He⁺ in a tube of radius 2, m = 2: from a local energy fitted at a few configurations to a proof

An electron moves at distance r from a charge 2 fixed at the origin, and at distance ρ from the z axis. A hard wall confines it to ρ ≤ 2. E is the lowest level with angular momentum 2 about the z axis. In atomic units
  H = −∇²/2 + V, with V = −2/r.
A large variational calculation gives E ≈ 1.99568 (computed). The task is to prove a lower bound without a basis set.

The configurations are 0 ≤ ρ ≤ r with ρ ≤ 2. The lowest state is unique and has no nodes beyond those that its symmetry forces, so it is χ times a function of r and ρ, where χ = (x + iy)². As ∇²χ = 0, ∇²(χf) = χΔf, where Δf = ∇²f + 2∇χ·∇f/χ. Then
  |∇r|² = 1, |∇ρ|² = 1, ∇r·∇ρ = ρ/r, Δr = 6/r, Δρ = 5/ρ.

The local energy of φ = χ exp(−S) is
  W = Hφ/φ = V + ΔS/2 − |∇S|²/2.
For any state ψ of this form, integration by parts gives ⟨ψ|H − W|ψ⟩ = ∫|∇ψ − ψ∇φ/φ|²/2 ≥ 0, so E ≥ inf W (Barta's inequality). Here S must be finite inside the region. It may have cusps, but no kink across a surface, which would add a delta function to W. It is easy to choose the coefficients that maximize the lowest W on a sample of configurations, but that proves nothing, since the optimum tends to push W down wherever it is not sampled. So minimize W numerically to find a counterexample, a simple configuration where W is lower, add it to the sample, and optimize again. The coefficients are rounded one at a time, optimizing the rest again. Rounding can lower W a little. The final bound is a round number just below inf W, and its gap to E comes from the printed numbers. Where W can diverge, the constraint is that its leading coefficient is not negative. Limits are for ε → 0⁺.

Take S = αr + β ln(4 − ρ²) + γrρ²/(5 + r) + δr²/(2 + r²) + ηρ³/(2 + r)², for which
  ∂S/∂r = α − 2ηρ³/(2 + r)³ + 2δr/(2 + r²) − 2δr³/(2 + r²)² + γρ²/(5 + r) − γrρ²/(5 + r)²,
  ∂S/∂ρ = 3ηρ²/(2 + r)² − 2βρ/(4 − ρ²) + 2γrρ/(5 + r),
  ΔS = 6α/r + 21ηρ/(2 + r)² − 24ηρ³/(r(2 + r)³) + 6ηρ³/(2 + r)⁴ + 14δ/(2 + r²) − 22δr²/(2 + r²)² + 8δr⁴/(2 + r²)³ − 12β/(4 − ρ²) − 4βρ²/(4 − ρ²)² + 12γr/(5 + r) + 10γρ²/(r(5 + r)) − 12γρ²/(5 + r)² + 2γrρ²/(5 + r)³.
The last three terms of S were picked by scanning about 50 simple ones, with constants sized from the variational wave function. That scan already optimized S over all configurations, and proved E ≥ 1.96 with
  S = 1.227r − 0.999 ln(4 − ρ²) + 0.376rρ²/(5 + r) − 0.7r²/(2 + r²) − 0.43ρ³/(2 + r)².
Here the coefficients are found again from a sample, and the known optimum's gap to E sets how finely to round, and when to stop.

Begin with a sample of typical configurations, drawn at random from the variational wave function and moved to the nearest points of a coarse grid:
  r = 1.2, ρ = 0.6 (at 30° to the axis): W ≈ −1.6667 + 2.5α − 1.7027β + 1.3488γ + 0.90008δ + 0.5555η − (0.70711α − 0.11656β + 0.11523γ + 0.28682δ + 0.027967η)² − (0.20188β − 0.14223γ − 0.064586η)²
  r = 1.6, ρ = 1.4 (at 61° to the axis): W ≈ −1.25 + 1.875α − 3.8831β + 2.1235γ + 0.45729δ + 0.74217η − (0.70711α − 0.84922β + 0.57906γ + 0.21764δ + 0.19754η)² − (0.46986β − 0.23237γ − 0.15531η)²
  r = 1.4, ρ = 1.4 (perpendicular to the axis): W ≈ −1.4286 + 2.1429α − 3.8831β + 2.1296γ + 0.64027δ + 0.73482η − (0.70711α − 0.97054β + 0.60228γ + 0.25251δ + 0.26094η)²
  r = 1, ρ = 0.6 (at 37° to the axis): W ≈ −2 + 3α − 1.70269β + 1.24167γ + 1.25926δ + 0.612η − (0.707107α − 0.139867β + 0.120208γ + 0.31427δ + 0.039598η)² − (0.18649β − 0.113137γ − 0.0678823η)²
  r = 2, ρ = 1.4 (at 44° to the axis): W ≈ −1 + 1.5α − 3.8831β + 2.1857γ + 0.24074δ + 0.69366η − (0.70711α − 0.67938β + 0.5374γ + 0.15713δ + 0.12127η)² − (0.6931β − 0.40398γ − 0.18558η)²
  r = 2.4, ρ = 1.8 (at 49° to the axis): W ≈ −0.83333 + 1.25α − 19.114β + 2.5223γ + 0.13388δ + 0.6806η − (0.70711α − 2.5121β + 0.82838γ + 0.11273δ + 0.16944η)² − (2.2155β − 0.54608γ − 0.23482η)²

Round 1. The best coefficients for the sample are about η = 10.4, δ = −19.25, γ = −9.68, β = −2.789 and α = 9.9555, and the lowest W in it is then 2.306. That is above the computed E, so W must be lower somewhere else.
A counterexample is r = 2, ρ = 2 − ε (at the wall, perpendicular to the axis), where
  ε²W → −β²/2 − β/2.
With these coefficients that is −2.5, so W → −∞. Add it to the sample.

Round 2. The best coefficients for the sample are about η = 0.057, δ = −1.68, γ = 0.21, β = −0.999 and α = 1.577, and the lowest W in it is then 1.997.
A counterexample is r = 2, ρ = 1.98 (at 82° to the axis), where
  W ≈ −1 + 1.5α − 1312.846β + 2.657239γ + 0.2407407δ + 0.6626163η − (0.7071068α − 34.8259β + 1.074912γ + 0.1571348δ + 0.3430525η)² − (4.962422β − 0.1128596γ − 0.0733235η)².
With these coefficients that is 0.32. Add it to the sample.

Round 3. The best coefficients for the sample are about η = 0.05, δ = −1.67, γ = 0.217, β = −0.997 and α = 1.572, and the lowest W in it is then 1.996.
A counterexample is r = 1.95, ρ = 1.95 (perpendicular to the axis), where
  W ≈ −1.025641 + 1.538462α − 225.3485β + 2.636083γ + 0.2601037δ + 0.663279η − (0.7071068α − 13.96312β + 1.052074γ + 0.1638134δ + 0.3468407η)².
With these coefficients that is 1.090. Add it to the sample.

Round 4. The best coefficients for the sample are about η = −0.023, δ = −1.52, γ = 0.27, β = −0.991 and α = 1.506, and the lowest W in it is then 1.993.
A counterexample is r = 1.9, ρ = 1.9 (perpendicular to the axis), where
  W ≈ −1.05263 + 1.57895α − 62.8534β + 2.59492γ + 0.281267δ + 0.670294η − (0.707107α − 6.88976β + 1.00798γ + 0.170755δ + 0.339958η)².
With these coefficients that is 1.501. Add it to the sample.

Round 5. The best coefficients for the sample are about η = −0.42, δ = −0.76, γ = 0.53, β = −0.974 and α = 1.1776, and the lowest W in it is then 1.986.
A counterexample is r = 1/ε + 1.95, ρ = 1.95 (far away, along the axis), where
  W tends to about −225.349β + 6γ − (0.707107α)² − (13.9631β − 2.75772γ)².
With these coefficients that is −4.88. Add it to the sample.

Round 6. The best coefficients for the sample are about η = −0.28, δ = −1.03, γ = 0.42, β = −0.979 and α = 1.303, and the lowest W in it is then 1.985.
A counterexample is r = 1/ε + 1.9, ρ = 1.9 (far away, along the axis), where
  W tends to about −62.8534β + 6γ − (0.707107α)² − (6.88976β − 2.68701γ)².
With these coefficients that is 1.211. Add it to the sample.

Round 7. The best coefficients for the sample are about η = −0.24, δ = −1.1, γ = 0.39, β = −0.981 and α = 1.335, and the lowest W in it is then 1.985.
A counterexample is r = 1.8, ρ = 1.8 (perpendicular to the axis), where
  W ≈ −1.1111 + 1.6667α − 19.114β + 2.5099γ + 0.32972δ + 0.68421η − (0.70711α − 3.3495β + 0.92156γ + 0.18542δ + 0.32567η)².
With these coefficients that is 1.765. Add it to the sample.

Round 8. The best coefficients for the sample are about η = −0.4, δ = −0.84, γ = 0.373, β = −1 and α = 1.267, and the lowest W in it is then 1.982.
A counterexample is r = 0.9, ρ = 0.8 (at 63° to the axis), where
  W ≈ −2.22 + 3.33α − 1.9β + 1.41γ + 1.48δ + 0.741η − (0.707α − 0.299β + 0.218γ + 0.322δ + 0.114η)² − (0.154β − 0.0791γ − 0.074η)².
With these coefficients that is 1.940. Add it to the sample.

Round 9. The best coefficients for the sample are about η = −0.41, δ = −0.78, γ = 0.37, β = −1 and α = 1.261, and the lowest W in it is then 1.971.
A counterexample is r = 1.7, ρ = 1.7 (perpendicular to the axis), where
  W ≈ −1.17647 + 1.76471α − 10.0966β + 2.4211γ + 0.387753δ + 0.697856η − (0.707107α − 2.16591β + 0.837628γ + 0.201083δ + 0.310648η)².
With these coefficients that is 1.946. Add it to the sample.

Round 10. The best coefficients for the sample are about η = −0.44, δ = −0.724, γ = 0.374, β = −1 and α = 1.242, and the lowest W in it is then 1.970.
A counterexample is r = 2.2, ρ = 1.2 (at 33° to the axis), where
  W ≈ −0.90909 + 1.3636α − 2.7832β + 2.1297γ + 0.17824δ + 0.60373η − (0.70711α − 0.36159β + 0.38105γ + 0.133δ + 0.061471η)² − (0.55561β − 0.43461γ − 0.14514η)².
With these coefficients that is 1.956. Add it to the sample.

Round 11. The best coefficients for the sample are about η = −0.415, δ = −0.71, γ = 0.374, β = −1 and α = 1.227, and the lowest W in it is then 1.966.
A counterexample is r = 1, ρ = 0.9 (at 64° to the axis), where
  W ≈ −2 + 3α − 2.04β + 1.544γ + 1.259δ + 0.753η − (0.7071α − 0.3591β + 0.2705γ + 0.3143δ + 0.1336η)² − (0.1739β − 0.09247γ − 0.08322η)².
With these coefficients that is 1.961. Add it to the sample.

Round 12. The best coefficients for the sample are about η = −0.42, δ = −0.7, γ = 0.376, β = −0.999 and α = 1.227, and the lowest W in it is then 1.964.
A counterexample is r = 1.6, ρ = 1.6 (perpendicular to the axis), where
  W ≈ −1.25 + 1.875α − 6.6358β + 2.3283γ + 0.45729δ + 0.71102η − (0.70711α − 1.5713β + 0.75633γ + 0.21764δ + 0.29487η)².
With these coefficients that is 1.956. Add it to the sample.

Round 13. The best coefficients for the sample are about η = −0.43, δ = −0.66, γ = 0.376, β = −0.999 and α = 1.212, and the lowest W in it is then 1.961.
No configuration is much lower now. With S = 1.212r − 0.999 ln(4 − ρ²) + 0.376rρ²/(5 + r) − 0.66r²/(2 + r²) − 0.43ρ³/(2 + r)², the inequality W ≥ 1.959, with its denominators cleared, was verified rigorously for all configurations by Bernstein subdivision. That proves E ≥ 1.959, which leaves a gap of 0.037 to the computed E. This bound is worse than the 1.96 that the scan had already proved. Without rounding, the lowest W in the sample could reach 1.962 (computed). So no coefficients can give more than about that, and the rest of the gap needs more terms.